The best shape of cluster for the Kondo–Hubbard model on the simple cubic lattice at n = 1/3

Spin-½ electrons move on an infinite three-dimensional lattice. Each site i also has a localized spin ½, labelled i′. The bond vectors, in the lattice basis, are (1,0,0), (0,1,0), (0,0,1). Each site has six bonds.

  H = −Σ_bonds t T_ij + Σ_sites [U d_i + J_K S_i·S_i′],

with T_ij = Σ_σ (c†_iσ c_jσ + h.c.), n_i = n_i↑ + n_i↓, d_i = n_i↑ n_i↓ and S_i the spin at i. Here t = 1, U = 16 and J_K = 4. There are n = 1/3 electrons per site, and e is the ground-state energy per site.

Which of these clusters of four sites gives the highest lower bound on e? Sites are named by position, so 100 is the site at (1,0,0).
  (a) 000 001 010 101
  (b) 000 001 010 100
  (c) 000 001 010 011

Bounds are rounded outwards (lower ones down, upper ones up). Gaps come from the printed numbers.

Averaging a ground state over the lattice's symmetries keeps its energy and gives equivalent terms equal means. So if a cluster operator h has the same total coefficient, for each type of term, as one cell of H − μ Σ n_i, then e − (1/3)μ = ⟨h⟩, which is at least the lowest level λ of h over all sectors of particle number and Sᶻ. Each bound has its own best μ, and a cluster's means refer to a mixture of the lowest states of h with the right density. A cell has three bonds, so with the sites numbered as listed, equal weights are:
cluster | bonds | shape | weight of a bond | of a site
(a) | 12 13 24 | path | 1 | 1/4
(b) | 12 13 14 | star | 1 | 1/4
(c) | 12 13 24 34 | 4-ring | 3/4 | 1/4

Upper bounds come from trial states. Uncorrelated sites, filled at random so as to minimize just the on-site terms, have energy −1. A Fermi sea among frozen local spins (a net spin of 0.33 per site) gives e ≤ −1.2377. Separate rods holding 1/2 of the bonds, in matrix-product states of bond dimension 120, give e ≤ −1.4536. A gap is the distance from a lower bound to −1.4536, relative to the energy −1 + 1.4536 = 0.4536 gained over the uncorrelated sites.

Each bound is at its best μ. N lists the particle numbers in one optimal mixture, with uncertified probabilities.
cluster | equal weights | optimized weights | gap | N | seconds
(a) | −2.5537 | −2.4848 | 227% | 1 (0.67), 2 (0.33) | 0.2
(b) | −2.5469 | −2.3981 | 208% | 1 (0.67), 2 (0.33) | 0.2
(c) | −2.3680 | −2.3680 | 202% | 1 (0.67), 2 (0.33) | 0.2

Cluster (c) is best either way. Here a cluster with more bonds always gives the better optimized bound. Reweighting helps (b) most, by 0.1488.

The weights of (a), at μ = −5.53, round to
  h = −1.26 T_12 − 1.74(T_13 + T_24)/2 + 2.61(S_1·S_1′ + S_2·S_2′)/2 + 1.39(S_3·S_3′ + S_4·S_4′)/2 + 11.54(d_1 + d_2)/2 + 4.46(d_3 + d_4)/2 + 3.96(n_1 + n_2)/2 + 1.57(n_3 + n_4)/2.
With 0, 1, 2, … electrons the lowest levels are about 0.00, −0.641, −0.641, 0.02, 1.77, 5.41, 9.09, 17.19, 27.06. The proved minimum gives e ≥ −0.6415 − 5.53 × 1/3 ≥ −2.4849. Keeping more decimals of the minimum gives −2.4848.

The weights of (b), at μ = −4.51, round to
  h = −3(T_12 + T_13 + T_14)/3 + 1.59 S_1·S_1′ + 2.41(S_2·S_2′ + S_3·S_3′ + S_4·S_4′)/3 + 7.91 d_1 + 8.09(d_2 + d_3 + d_4)/3 + 2.48 n_1 + 2.03(n_2 + n_3 + n_4)/3.
The levels are about 0.00, −0.894, −0.895, −0.848, 0.71, 4.60, 8.48, 13.09, 25.02. The proved minimum gives e ≥ −0.8955 − 4.51 × 1/3 ≥ −2.3989. A separate certificate, not shown, has less rounded coefficients, and its own minimum over all particle numbers gives −2.3981.

For (c) the weights, at μ = −4.64, round to
  h = −3(T_12 + T_13 + T_24 + T_34)/4 + 4(S_1·S_1′ + S_2·S_2′ + S_3·S_3′ + S_4·S_4′)/4 + 16(d_1 + d_2 + d_3 + d_4)/4 + 4.64(n_1 + n_2 + n_3 + n_4)/4.
The levels are about 0.00, −0.821, −0.821, −0.08, 1.18, 6.24, 11.82, 18.14, 25.28. The proved minimum gives e ≥ −0.8215 − 4.64 × 1/3 ≥ −2.3682. A separate certificate with less rounded coefficients gives −2.3680.

The gap 0.9144 of (c) splits among the terms of H by the difference of their uncertified means:
term | coefficient per site | mean in the bound | in the best trial state | part of the gap
T_ij | −3 | 0.5476 | 0.1806 | 1.101
S_i·S_i′ | 4 | −0.1893 | −0.2288 | −0.158
d_i | 16 | 0.0020 | 0.0002 | −0.029

Two shapes can share H, each adding its own λ. Pairing (c) with (a) or (b) gains nothing at this precision.

Result: −2.3680 ≤ e ≤ −1.4536, a gap of 202%. The lower bound comes from the separate certificate for cluster (c). The best mean-field energy found, −1.2377, is too high by 0.2159 to 1.1303.

With J_K and U tripled, the optimized bounds become (a) −4.2293, (b) −4.1441 and (c) −4.1122, so the lead is unchanged.